Critical couplings of the well r²/(1 + r)⁸, from Birman–Schwinger traces

In the continuum in three dimensions, H = −∇² − g v(r) (ħ = 1, mass ½), with v(r) = r²/(1 + r)⁸. Bound states with ℓ = 0 appear at couplings g₁ < g₂ < …. Bound the first two from the sums Tₙ = Σⱼ gⱼ⁻ⁿ, then repeat for v multiplied by 1/(1 + r)² and for v multiplied by r/(1 + r).

Bounds are rounded outwards (lower ones down, upper ones up). Percentages come from the printed numbers.

At zero energy the reduced radial function obeys f″ = −g v f. Starting from f(∞) = 1, it is regular when the Jost function D(g), its value at r = 0, vanishes. With y = 1 + r and f = Σ(−g)ⁿfₙ, f₀ = 1, the step from v fₙ to fₙ₊₁ turns y^(−p) into y^(2−p)/((p − 1)(p − 2)). With D = Σ(−g)ⁿdₙ:

v f₀ = 1/y⁶ − 2/y⁷ + 1/y⁸
f₁ = 1/(20y⁴) − 1/(15y⁵) + 1/(42y⁶)
d₁ = 1/20 − 1/15 + 1/42 = 1/140 ≈ 0.007142857
v f₁ = 1/(20y¹⁰) − 1/(6y¹¹) + 29/(140y¹²) − 4/(35y¹³) + 1/(42y¹⁴)
f₂ = 1/(1440y⁸) − 1/(540y⁹) + 29/(15400y¹⁰) − 1/(1155y¹¹) + 1/(6552y¹²)
d₂ = 1/1440 − 1/540 + 29/15400 − 1/1155 + 1/6552 = 271/21621600 ≈ 0.00001253376
d₃ = 9511/977728752000, d₄ ≈ 4.237877×10⁻¹², d₅ ≈ 1.180282×10⁻¹⁵

Decimals are shown rounded, and later steps use unrounded values. D is the determinant Π(1 − g/gⱼ) of a positive kernel, so T₁ = d₁, T₂ = d₁T₁ − 2d₂, and so on by Newton's identities:

T₂ = 1/19600 − 271/10810800 = 491/18918900 ≈ 0.000025952883
T₃ = 491/2648646000 − 271/3027024000 + 9511/325909584000 = 4457/35646360750 ≈ 1.2503380×10⁻⁷
T₄ ≈ 8.9309858×10⁻¹⁰ − 3.2528727×10⁻¹⁰ + 6.9483192×10⁻¹¹ − 1.6951508×10⁻¹¹ ≈ 6.2034299×10⁻¹⁰
T₅ ≈ 3.0919687×10⁻¹²

Positivity means Tₙ^(−1/n) < g₁ < Tₙ₋₁/Tₙ. By Bonferroni's inequalities, the first zero of D cut off at order n is a lower bound for odd n and an upper one for even n. A validated node count gives 200.43419 < g₁ < 200.43420, and brackets give each printed bound's relative error, from the middle of that interval.

n | Tₙ^(−1/n) | Tₙ₋₁/Tₙ | zero at order n
1 | 140 (30%) | none | 140 (30%)
2 | 196.2 (2.1%) | 276 (38%) | 248 (24%)
3 | 199.98 (0.23%) | 207.6 (3.6%) | 198.4 (1.0%)
4 | 200.374 (0.030%) | 201.6 (0.58%) | 200.56 (0.063%)
5 | 200.4255 (0.0043%) | 200.64 (0.10%) | 200.4296 (0.0023%)

Four traces also define a 2×2 Ritz problem, (T₁ − gT₂)(T₃ − gT₄) = (T₂ − gT₃)², or g² − 2543.840g + 470889.6 = 0. Its roots G₁ ≈ 200.9901 and G₂ ≈ 2342.8 give g₁ ≤ 201.00, 2.1 times closer than T₃/T₄, and g₂ ≤ 2343. Taking G₂⁻⁴ ≈ 3.32×10⁻¹⁴ out of T₄ raises that trace's bound from 200.3743 to g₁ ≥ 200.3769, which removes 4.3% of its error. Taking G₁⁻² ≈ 0.000024754 out of T₂ gives g₂ ≥ 913, which is 16% below the node count's g₂ ≈ 1085.6.

For v multiplied by 1/(1 + r)²:
v f₀ = 1/y⁸ − 2/y⁹ + 1/y¹⁰
f₁ = 1/(42y⁶) − 1/(28y⁷) + 1/(72y⁸)
d₁ = 1/42 − 1/28 + 1/72 = 1/504 ≈ 0.001984127
v f₁ = 1/(42y¹⁴) − 1/(12y¹⁵) + 55/(504y¹⁶) − 4/(63y¹⁷) + 1/(72y¹⁸)
f₂ = 1/(6552y¹²) − 1/(2184y¹³) + 11/(21168y¹⁴) − 1/(3780y¹⁵) + 1/(19584y¹⁶)
d₂ = 1/6552 − 1/2184 + 11/21168 − 1/3780 + 1/19584 = 19/20791680 ≈ 9.138271×10⁻⁷
d₃ ≈ 1.829686×10⁻¹⁰, d₄ ≈ 2.039386×10⁻¹⁴
T₂ = 1/254016 − 19/10395840 = 37/17542980 ≈ 2.109106×10⁻⁶
T₃ = 37/8841661920 − 19/10479006720 + 15361/27984769612800 ≈ 2.920490×10⁻⁹
T₄ ≈ 5.794624×10⁻¹² − 1.927358×10⁻¹² + 3.630329×10⁻¹³ − 8.157542×10⁻¹⁴ ≈ 4.148723×10⁻¹²
Then g² − 9382.563g + 6096473 = 0, so 700.69 ≤ g₁ ≤ 702.4 and, from T₂, 3494 ≤ g₂ ≤ 8681.

For v multiplied by r/(1 + r):
v f₀ = 1/y⁶ − 3/y⁷ + 3/y⁸ − 1/y⁹
f₁ = 1/(20y⁴) − 1/(10y⁵) + 1/(14y⁶) − 1/(56y⁷)
d₁ = 1/20 − 1/10 + 1/14 − 1/56 = 1/280 ≈ 0.003571429
v f₁ = 1/(20y¹⁰) − 1/(4y¹¹) + 73/(140y¹²) − 163/(280y¹³) + 103/(280y¹⁴) − 1/(8y¹⁵) + 1/(56y¹⁶)
f₂ = 1/(1440y⁸) − 1/(360y⁹) + 73/(15400y¹⁰) − 163/(36960y¹¹) + 103/(43680y¹²) − 1/(1456y¹³) + 1/(11760y¹⁴)
d₂ = 1/1440 − 1/360 + 73/15400 − 163/36960 + 103/43680 − 1/1456 + 1/11760 = 17/5605600 ≈ 3.032682×10⁻⁶
d₃ ≈ 1.127540×10⁻⁹, d₄ ≈ 2.341674×10⁻¹³
T₂ = 1/78400 − 17/2802800 = 3/448448 ≈ 6.689739×10⁻⁶
T₃ = 3/125565440 − 17/1569568000 + 7717/2281367088000 ≈ 1.644354×10⁻⁸
T₄ ≈ 5.872693×10⁻¹¹ − 2.028785×10⁻¹¹ + 4.026930×10⁻¹² − 9.366697×10⁻¹³ ≈ 4.152934×10⁻¹¹
Then g² − 5156.638g + 1880686 = 0, so 393.927 ≤ g₁ ≤ 394.97 and, from T₂, 1892 ≤ g₂ ≤ 4762.

In these two cases node counts give g₁ ≈ 700.83 and 394.020, and g₂ ≈ 4114.5 and 2236.3, so g₂/g₁ goes from 5.42 to 5.87 and 5.68. Bargmann's 1/T₁ now falls short of g₁ by 28% and 29%, and T₂^(−1/2) by 1.7% and 1.9%.